Ground-state conditions on ⟨Z⟩ for the spin-1/2 XXZ model in a field on the stacked kagome lattice, J = (1, 1), Δ = 2, h = 7

Spins 1/2 with Pauli matrices X, Y, Z sit on the infinite stacked kagome lattice (identical layers directly above each other). Its 3D cell has three sites (A1 to A3), and A2(0,1,0) is A2 shifted by (0,1,0) cells. Each cell's nine bonds form two symmetry classes:
class 1, J₁ = 1: A1–A2, A1–A2(0,1,0), A1–A3, A1–A3(−1,1,0), A2–A3, A2–A3(−1,0,0) (in a layer, making sheets)
class 2, J₂ = 1: A1–A1(0,0,1), A2–A2(0,0,1), A3–A3(0,0,1) (between layers, making chains)
H = Σ J (XᵢXⱼ + YᵢYⱼ + Δ ZᵢZⱼ) − h Σ Zᵢ counts each bond once, with Δ = 2 and h = 7. Bound m, the mean of ⟨Z⟩ over the sites, from both sides, for every periodic state that has the least energy per site, e.

Bounds and ranges are rounded outwards (lower ends down, upper ends up), and a tiny safety margin can shift even round values. Widths and percentages come from the printed numbers.

Let t₁, t₂ be the means of ⟨XX + YY⟩ over each class, z₁, z₂ those of ⟨ZZ⟩ over each class and m that of ⟨Z⟩ over the sites. Then e = 2t₁ + t₂ + 4z₁ + 2z₂ − 7m. Averaged over spin rotations about z, a bond has ⟨XX⟩ = ⟨YY⟩ = t/2. A ground state is stationary, ⟨[H, O]⟩ = 0 for any local O. It is also stable, ⟨P†[H, P]⟩ ≥ 0, as no local operator P can lower its energy (Bratteli–Kishimoto–Robinson). Both conditions are linear in the state, so they survive averaging over symmetries.

Call A1 site 0 and its neighbours A2, A3, A2(0,1,0), A3(−1,1,0), A1(0,0,1), A1(0,0,−1) sites 1 to 6. Then
  [H, X₀]/2i = −7Y₀ + 2Y₀Z₁ + 2Y₀Z₂ + 2Y₀Z₃ + 2Y₀Z₄ + 2Y₀Z₅ + 2Y₀Z₆ − Z₀Y₁ − Z₀Y₂ − Z₀Y₃ − Z₀Y₄ − Z₀Y₅ − Z₀Y₆
  [H, Y₀]/2i = 7X₀ − 2X₀Z₁ − 2X₀Z₂ − 2X₀Z₃ − 2X₀Z₄ − 2X₀Z₅ − 2X₀Z₆ + Z₀X₁ + Z₀X₂ + Z₀X₃ + Z₀X₄ + Z₀X₅ + Z₀X₆
For P = aX₀ + ibY₀, stability reads a²(7m − 8z₁ − 4z₂ − 2t₁ − t₂) + 2ab(−7 + 12m) + b²(7m − 8z₁ − 4z₂ − 2t₁ − t₂) ≥ 0 for all real a and b. In particular a = ±b gives 38m − 16z₁ − 8z₂ − 4t₁ − 2t₂ − 14 ≥ 0 and −10m − 16z₁ − 8z₂ − 4t₁ − 2t₂ + 14 ≥ 0.

Any state bounds e from above. These repeat a unit along the given cell vectors, perhaps with commuting or disjoint gates on top, so that interval arithmetic can evaluate them on the infinite lattice.
optimized unit | repeated by | e ≤
six unentangled spins | (1,0,0) (0,1,0) (0,0,2) | −4.3340
six spins with 18 commuting gates exp(−iθSᶻSᶻ), one a bond, in local axes | (1,0,0) (0,1,0) (0,0,2) | −4.7566
one 15-site cluster | (1,0,1) (1,−1,−1) (0,1,−3) | −4.6183
one 12-site cluster joined by four 3-site gates | (1,0,0) (0,1,2) (0,1,−2) | −4.7660

The matrix ⟨P†Q⟩ over any list of operators is positive semidefinite in every state. A ground state averaged over symmetries keeps its energy, so entries can be equated under translations and 24 point operations, and many vanish or coincide by spin symmetries and time reversal. Optimizing over the remaining entries, or moments, is a semidefinite program, whose dual certificate is verified in interval arithmetic. The list is centred on A1, with 1 included, and reach is the sum of an operator's sites' distances from the centre, in bonds. This positivity uses X, Y, Z to reach 2 (75); H's own bond strings to reach 2 (24); other Pauli strings on bonds to reach 2 (48); products of spins two steps apart to reach 2 (279). Stability uses X, Y, Z to reach 2 (75); bond strings to reach 1 (54). The equations come from those short products O of two listed operators whose commutator needs no new moment. Each row minimizes and maximizes m, and also e where no trial energy is assumed.
row | constraints | moments | equations | m | width, of the possible 2 | e | seconds for m
1 | positivity, and e at most the unentangled state's | 703 | 0 | −0.004 to 0.576 | 29% | ≥ −5.3351 | 3
2 | positivity, and e at most the best trial state's | 703 | 0 | 0.066 to 0.497 | 22% | ≥ −5.3351 | 3
3 | positivity and stationarity, with no trial state | 703 | 6 | −1.000 to 1.000 | 100% | −5.3272 to 13.0001 | 2
4 | row 3, and stability for P on one site | 703 | 6 | −0.015 to 0.691 | 35% | −5.3271 to −2.0416 | 3
5 | row 3, and stability for sums of one-site operators | 822 | 9 | −0.009 to 0.636 | 32% | −5.3271 to −2.1840 | 3
6 | row 5, with bond strings in those sums | 1222 | 46 | 0.002 to 0.606 | 30% | −5.3170 to −2.7083 | 6
7 | row 6 without stationarity | 1222 | 0 | 0.001 to 0.606 | 30% | −5.3266 to −2.7083 | 4
8 | row 6, and e at most the best trial state's | 1222 | 46 | 0.072 to 0.484 | 21% | ≥ −5.3170 | 4
9 | row 8 with longer lists | 2843 | 73 | 0.079 to 0.478 | 20% | ≥ −5.2722 | 35

A row inherits any bound of a row whose constraints it includes, where that is tighter than its own solve gave. Row 9 takes X, Y, Z to reach 3 (195); H's own bond strings to reach 4 (126) for positivity and bond strings to reach 2 (72) for stability. The trial energy alone (row 2) leaves a window of 0.431, stability and stationarity alone (row 6) leave 0.604, and together (row 8) they leave 0.412. With no wavefunction at all, the conditions prove e ≤ −2.7083, which is weaker than even the unentangled state.

The rows' certificates aren't printed. Row 9 gives the best lower bound on e, and a trial state the best upper one. So −5.2722 ≤ e ≤ −4.7660, which is 0.4320 to 0.9382 below the unentangled state's −4.3340. Diagonalizing 12 sites with periods (1,0,1) (1,−1,−1) (0,1,−2) gives an uncertified −4.7788.
The result is 0.079 ≤ m ≤ 0.478, from row 9. The unentangled state has 0.326, and the best trial state has 0.328. Row 8 also bounds other symmetry-averaged means:
mean | proved range
t₁ | −0.624 to −0.042
t₂ | −1.133 to 0.166
z₁ | −0.334 to 0.047
XX on A1–A2(0,0,1) (2 steps apart) | −0.084 to 0.227
XX on A1–A2(1,0,0) (2 steps apart) | −0.278 to 0.448
XX on A1–A1(1,0,0) (3 steps apart) | −0.812 to 0.804

At other fields, row 6 needs no trial state to give:
h | m | e | width of e's range, relative to its lower end
1 | −0.273 to 0.360 | −4.3796 to −1.1276 | 74%
3 | −0.171 to 0.435 | −4.5262 to −1.3494 | 70%
5 | −0.083 to 0.518 | −4.8386 to −1.8774 | 61%
9 | 0.112 to 0.696 | −5.9389 to −3.8711 | 35%
11 | 0.225 to 0.778 | −6.7147 to −5.3139 | 21%
15 | 0.650 to 0.990 | −9.1706 to −8.9999 | 1.9%